Effective mass along ∇z from the ground state's density, in a tetragonal lattice with space group P4₂/mnm

In the infinite continuum, H = −∇² + (∇²√ρ)/√ρ has ground state √ρ, where

ρ = 1 − 0.3 C₁ − 0.4 C₂
C₁ = cos x cos z + cos y cos z
C₂ = sin x sin y cos 3z

The coordinates are the phases of the reciprocal basis vectors, in which ∇² = ∂x² + ∂y² + 0.25∂z². For small k along ∇z the lowest band is φ|k|². Bound φ = m/m*, which is also a mean-field condensate's superfluid fraction at this density.

Bounds are rounded outwards (lower ones down, upper ones up). Percentages come from the printed numbers.

For periodic u, the state √ρ exp(iκ(z + u)) has energy κ²J, where J = ⟨ρ|∇(z + u)|²⟩ is a mean over the cell. The best u is exact to order κ², so φ = min J/0.25. Subdividing the cell proves 0.37 ≤ ρ ≤ 1.63, so φ ≥ 0.37. By Cauchy–Schwarz, any conserved current also gives a lower bound. A uniform one gives φ ≥ 1/⟨1/ρ⟩ ≥ 0.92, and straight streamlines (Leggett) the mean of each line's harmonic mean, φ ≥ 0.92. At fixed z, ρ averages to 1, so no u(z) improves on φ ≤ 1.

Any u has a residual r = ∇·ρ∇(z + u), and correcting it would lower J by exactly ⟨r (−∇·ρ∇)⁻¹ r⟩. Replacing ρ there by its extremes puts the minimum between J − R/0.37 and J − R/1.63, where R = ⟨r (−∇²)⁻¹ r⟩. These ten waves are needed, with −∇²f = tf:

wave | t | mean square
f₁ = cos x sin z + cos y sin z | 1.25 | 1/2
f₂ = sin x sin y sin 3z | 4.25 | 1/8
f₃ = sin 2z | 1 | 1/2
f₄ = cos x cos y sin 2z | 3 | 1/8
f₅ = cos 2x sin 2z + cos 2y sin 2z | 5 | 1/2
f₆ = sin 2x sin y sin 2z + sin x sin 2y sin 2z | 6 | 1/4
f₇ = sin 2x sin y sin 4z + sin x sin 2y sin 4z | 9 | 1/4
f₈ = sin 6z | 9 | 1/2
f₉ = cos 2x sin 6z + cos 2y sin 6z | 13 | 1/2
f₁₀ = cos 2x cos 2y sin 6z | 17 | 1/8

∇z·∇C₁ = −0.25 f₁ and ∇z·∇C₂ = −0.75 f₂. So u = 0 has r = 0.075 f₁ + 0.3 f₂ and R = 0.075²×(1/2)/1.25 + 0.3²×(1/8)/4.25 ≈ 0.004897, giving 0.947 ≤ φ ≤ 0.988. Next vary u in f₁ and f₂.

−∇·(C₁∇f₁) = (1/4) f₃ + (3/2) f₄ + (5/8) f₅
−∇·(C₂∇f₁) = −(3/8) f₆ + (3/4) f₇
−∇·(C₁∇f₂) = (9/8) f₆ + (3/2) f₇
−∇·(C₂∇f₂) = (9/16) f₈ − (13/16) f₉ + (17/16) f₁₀

With coefficients c₁ and c₂, J = 0.25 − 0.075 c₁ − 0.075 c₂ + 0.625 c₁² + 0.53125 c₂². Near its minimum, u = 0.06 f₁ + 0.071 f₂ has J ≈ 0.24510 and
r = −0.00175 f₂ + 0.0045 f₃ + 0.027 f₄ + 0.01125 f₅ + 0.0149625 f₆ + 0.04995 f₇ + 0.015975 f₈ − 0.023075 f₉ + 0.030175 f₁₀.
Then R ≈ 0.000173 (its largest parts being 40% from f₇, 18% from f₄ and 12% from f₉), so 0.9785 ≤ φ ≤ 0.9800. The best u has the symmetry of ∇z·∇ρ, and all such waves up to a cutoff give:

symmetrized waves in u | J/0.25 ≤ | φ ≥ | φ ≤ | width/(1 − φ) | time
7 with t ≤ 4.25 | 0.9803 | 0.9787 | 0.9800 | 6.4% | 2 ms
16 with t ≤ 8.25 | 0.98015 | 0.97892 | 0.97987 | 4.7% | 2 ms
36 with t ≤ 14.25 | 0.979690 | 0.979574 | 0.979664 | 0.44% | 2 ms
80 with t ≤ 26 | 0.9796441 | 0.9796385 | 0.9796429 | 0.022% | 4 ms
176 with t ≤ 45 | 0.97964183 | 0.97964164 | 0.97964179 | 0.00074% | 5 ms

So 1.02078127 ≤ m*/m ≤ 1.02078144. Second order in ρ − 1 gives 1 − 0.004897/0.25, which is provably too high, by about 3.8% of 1 − φ. Along ∇x, φ lies in [0.9762, 0.9763], so that direction is heavier.

Changing the modulation gives:

ρ | second order | certified φ
1 − 0.15 C₁ − 0.2 C₂ | 0.9951 | [0.9950, 0.9951]
1 − 0.4 C₂ | 0.9894 | [0.9892, 0.9893]
1 − 0.3 C₁ | 0.9910 | [0.9907, 0.9908]